Weighted clusters for the SU(4) Heisenberg model on the deltoidal trihexagonal lattice with centred squares, J = (1, 1, 1, 1, 1)

SU(4) spins, each with four colours, sit on the infinite deltoidal trihexagonal lattice with centred squares. Its 2D cell has twelve sites (A, B1 to B3, C1, C2, D1 to D6), and B1(−1,1) is B1 shifted by (−1,1) cells. Each cell's 36 bonds form five symmetry classes:
class 1, J₁ = 1: A–B1, A–B1(−1,1), A–B2, A–B2(0,1), A–B3, A–B3(−1,0) (making a connected net)
class 2, J₂ = 1: B1–C1, B1–C2, B2–C1, B2–C2(−1,0), B3–C1(0,1), B3–C2 (making a connected net)
class 3, J₃ = 1: B1–D1, B1–D2, B1–D3, B1–D5, B2–D1, B2–D2(−1,0), B2–D4(−1,0), B2–D6(0,−1), B3–D3(0,1), B3–D4, B3–D5, B3–D6 (spokes, making a connected net)
class 4, J₄ = 1: C1–D1, C1–D3, C1–D6(0,−1), C2–D2, C2–D4, C2–D5 (spokes, making three-arm stars)
class 5, J₅ = 1: A–D1, A–D2(−1,1), A–D3(−1,1), A–D4(−1,0), A–D5, A–D6 (spokes, making six-arm stars)
H = Σ J Pᵢⱼ counts each bond once. Pᵢⱼ swaps two sites' colours. Bound the ground-state energy per site, e.

Bounds are rounded outwards (lower ones down, upper ones up). Unless stated otherwise, gaps and percentages come from the printed numbers.

Let p₁, p₂, p₃, p₄, p₅ be the means of ⟨P⟩ over each class. Then e = 0.5 p₁ + 0.5 p₂ + p₃ + 0.5 p₄ + 0.5 p₅. The contents of Young diagrams with at most four rows show 6p₅ ≥ −3 on a six-arm star (A, D1, D5, D6, D4(−1,0), D2(−1,1), D3(−1,1)), 3p₂ + 3p₄ ≥ −3 on a six-arm star (C1, B1, B2, D1, D3, B3(0,−1), D6(0,−1)) and 2p₁ + 4p₃ ≥ −3 on a six-arm star (B1, A, D1, D2, D3, D5, A(1,−1)). Multiplying by 1/12, 1/6 and 0.25 and summing gives e ≥ −1.5000.

Any state bounds e from above. These repeat a unit along the given cell vectors, perhaps with commuting or disjoint gates on top, so that interval arithmetic can evaluate them on the infinite lattice.
optimized unit | repeated by | e ≤
twelve unentangled spins | (1,0) (0,1) | 10⁻⁶
three 8-site clusters | (1,0) (1,−2) | −0.8263
three 8-site clusters joined by ten 2-site gates | (1,0) (1,−2) | −0.8263

For Anderson's cluster bound, spread one cell's total couplings, 6 for p₁, 6 for p₂, 12 for p₃, 6 for p₄ and 6 for p₅, over the matching terms in a cluster, to make an operator W. Averaged over its symmetry copies, ⟨W⟩ = 12e in the ground state, so e ≥ λ/12 for its lowest eigenvalue λ. The weights can be tuned, and other terms added with weights that cancel over equivalent places, since neither changes that average. These are four of 28 clusters tried with tuned weights, each the best trade-off of bound and simplicity in its size range, except III, picked as a weaker contrast:
I, a triangle with three of its nine neighbours: B2, C1, D1, B1, A, D4(−1,0)
II, B1 with seven of its eight neighbours: B1, A(1,−1), D2, D3, C1, C2, D1, D5
III, a class-4 bond with four of its six neighbours and two further sites: C1, D1, B1, B2, D3, D6(0,−1), A(0,−1), A(1,−1)
IV, a class-2 bond with eight of its ten neighbours: B1, C1, D6(0,−1), C2, D1, D3, D2, D5, A, A(1,−1)

The table has certified lower bounds on e, with the number of free weights in brackets. The gap is from a row's best bound to the best trial state's energy, relative to 1.5763, that state's depth below the infinite-temperature energy 0.75.
cluster | sites | bonds by class | equal weights | tuned weights | added pair terms | added three-site terms | gap | seconds
I | 6 | 2+2+3+1+2 | −1.9738 | −1.8541 (5) | none free | −1.8541 (9) | 65% | 0.3
II | 8 | 1+2+4+4+2 | −1.6682 | −1.6019 (2) | −1.5839 (4) | −1.5743 (11) | 47% | 0.7
III | 8 | 2+2+4+3+2 | −2.1140 | −2.0021 (2) | −1.9856 (4) | −1.9411 (10) | 71% | 0.5
IV | 10 | 2+2+4+5+4 | −1.4492 | −1.4258 (5) | −1.4040 (11) | not run | 37% | 4
On IV, tuned weights close 3.8% of the gap from −1.4492 and added pair terms 3.5%. The 6 sites of I beat the 8 of III by 0.087.

Number the sites of IV from 1 to 10. Each row's terms share its weight evenly.
for | terms | equal weight | mean in a ground state of that W | tuned weight
p₁ | 1–9, 1–10 | 6 | −0.448 | 6
p₂ | 1–2 | 3 | −0.210 | 3
p₂ | 1–4 | 3 | −0.351 | 3
p₃ | 1–5, 1–6 | 6 | −0.347 | 6
p₃ | 1–7, 1–8 | 6 | −0.422 | 6
p₄ | 2–3 | 1.2 | −0.887 | 0.1
p₄ | 2–5, 2–6 | 2.4 | −0.427 | 3
p₄ | 4–7, 4–8 | 2.4 | −0.615 | 2.9
p₅ | 5–9, 6–10 | 3 | −0.768 | 3
p₅ | 7–10, 8–9 | 3 | −0.845 | 3
Equal weights let p₄ be −0.887 on 2–3 but −0.427 on the equivalent 2–5. Tuning gives these two terms the weights 0.10 and 1.5, and both means become −0.564 in a mixture of the tuned W's lowest states. For the Young diagrams [3,3,3,1], [3,3,2,2], [4,3,2,1], [4,2,2,2], [5,2,2,1], W's lowest levels are −17.1106, −17.0862, −17.0142, −16.2481, −16.1614, and no other sector goes below the least of them. With these rounded weights, interval Cholesky factorization proves W ≥ −17.1106, so e ≥ −1.4259. The table's −1.4258 comes from a separate certificate, with the weights tuned to seven decimals.

That optimum still tells apart operators that the lattice makes equivalent. Added terms equalize the sets (a) and (b) in turn, each the best of up to four tried, using four of the six further free weights.
set | added terms | mean just before its turn | weight
(a) | P on 3–5, 3–6 | −0.039 | −0.98
(a) | P on 5–6 | 0.477 | 0.51
(a) | P on 7–8 | 0.481 | 0.47
(b) | P on 3–9, 3–10 | 0.371 | −0.5
(b) | P on 5–10, 6–9 | 0.443 | 0.5
(b) | P on 7–9, 8–10 | 0.409 | 0
The ten earlier weights are now 6, 3.06, 2.94, 6.02, 5.98, 1.08, 3.11, 1.81, 3.19, 2.81. With this rounding, W ≥ −16.8512, so e ≥ −1.4043, a gain of 0.0216. With unrounded weights, the two steps bring 93% and 7% of the gain. The table's −1.4040 comes from a separate certificate, with all eleven free weights tuned to seven decimals.

The best lower bound is the table's entry for IV with added pair terms, whose certificate isn't printed. So −1.4040 ≤ e ≤ −0.8263, which is 0.8263 to 1.4040 below the unentangled state's 0.
uncertified mean | optimum of cluster IV | best trial state | difference × coefficient in e
p₁ | −0.4034 | 0.0146 | 0.2090
p₂ | −0.3126 | −0.2236 | 0.0445
p₃ | −0.3901 | −0.3649 | 0.0252
p₄ | −0.5485 | −0.5191 | 0.0147
p₅ | −0.7633 | −0.1946 | 0.2844
The last column adds up to 0.5778, which differs from cluster IV's gap of 0.5777 owing to rounding.

Retuning cluster II, without added terms, at other values of J₂ gives these bounds, beside some of its uncertified means:
J₂ | e ≥ | p₂
0.25 | −1.5552 | 0.23
0.5 | −1.5439 | 0.01
0.75 | −1.5548 | −0.23
1.25 | −1.6670 | −0.55
1.5 | −1.7393 | −0.60
2 | −1.8982 | −0.67